Proving the ground-state spin of two spin-1 ions bridged by a radical ligand as the crystal field varies

The cluster has five orbitals and five electrons, with model parameters in eV:
- ions A and B: orbitals d₁ and d₂ at ε = −3.5; U = 3, J = 0.5
- ligand L: orbital π at ε = −0.5; U = 3
Each atom has Σ εᵢnᵢ + U Σ nᵢ↑nᵢ↓, plus Kanamori's (U − 5J/2)nᵢnⱼ − 2J Sᵢ·Sⱼ + J(c†ᵢ↑c†ᵢ↓cⱼ↓cⱼ↑ + h.c.) for each pair of its orbitals. The hopping −t Σσ (c†ᵢσ cⱼσ + h.c.) has t = 0.5 for A(d₁)–L(π) and B(d₁)–L(π).

Let H(λ) be this Hamiltonian with λ eV added to the levels of A(d₂) and B(d₂). E(S) is the finite model's lowest energy with five electrons and total spin S. Which spin is lowest at each point of 0.5 ≤ λ ≤ 2?

Lower bounds are rounded down (after a tiny safety margin that can shift even round values), intervals where the spin is proved are rounded inwards, and those that contain a crossing outwards. Percentages come from the printed intervals.

Values on a grid prove nothing in between, but each E is a minimum of functions linear in λ, and so is concave. It therefore lies above the chord through any two lower bounds, between their points, and below the straight line ⟨H(λ)⟩ of any one trial state, whose slope is that state's occupation of the raised orbitals. The lower bounds below come from verified Cholesky factorizations (the numbers of multiplets are 75 for S = 1/2 and 24 for S = 3/2; 0.1 s in all), and the lines from the lowest state at each point, rounded upwards.

λ | E(1/2) ≥ | line above E(1/2) | E(3/2) ≥ | line above E(3/2) | other spins ≥
0.5 | −10.8517 | −11.8516 + 2.0001λ | −10.9243 | −11.9242 + 2.0001λ | −10.5001
1 | −9.8517 | −11.8516 + 2.0001λ | −9.9243 | −11.9242 + 2.0001λ | −9.5001
1.4 | −9.0517 | −11.8516 + 2.0001λ | −9.1243 | −11.9242 + 2.0001λ | −8.7001
1.485 | −8.9535 | −10.5129 + 1.0502λ | −8.9543 | −11.9242 + 2.0001λ | −8.5301
1.5 | −8.9378 | −10.5115 + 1.0493λ | −8.9243 | −11.9242 + 2.0001λ | −8.5001
2 | −8.7780 | −8.8951 + 0.0586λ | −8.1438 | −10.2016 + 1.029λ | −7.5001

The lines above E(1/2) from λ = 1.5 and 2 meet at λ ≈ 1.6316, at a height of −8.7995. The nearest rival chord, under E(3/2), is at −8.7189 there and clears both ends too, so S = 1/2 on that whole interval. Between λ = 1.5 and 1.485, the chord under E(3/2) minus the line −10.5115 + 1.0493λ above E(1/2) goes from 0.01325 to −0.0010105, which gives S = 1/2 from 1.5 down to 1.487. The points were chosen one at a time, each near the middle of a long stretch that was still open. Using every interval's chords and the lines from its two ends, they decide this much:

point added | proved | share of the range left open
0.5 and 2 | S = 3/2 on (0.5, 0.61); S = 1/2 on (1.65, 2) | 69%
1 | S = 3/2 on (0.5, 1.07); S = 1/2 on (1.64, 2) | 38%
1.4 | S = 3/2 on (0.5, 1.44); S = 1/2 on (1.6, 2) | 11%
1.5 | S = 3/2 on (0.5, 1.484); S = 1/2 on (1.4861, 2) | 0.14%
1.485 | S = 3/2 on (0.5, 1.4855); S = 1/2 on (1.486, 2) | 0.033%

The quartet and the doublet cross somewhere in 1.4855 ≤ λ ≤ 1.4860. At λ = 1.485 their lines' slopes are 2.0001 and 1.0502, so raising λ favours the doublet.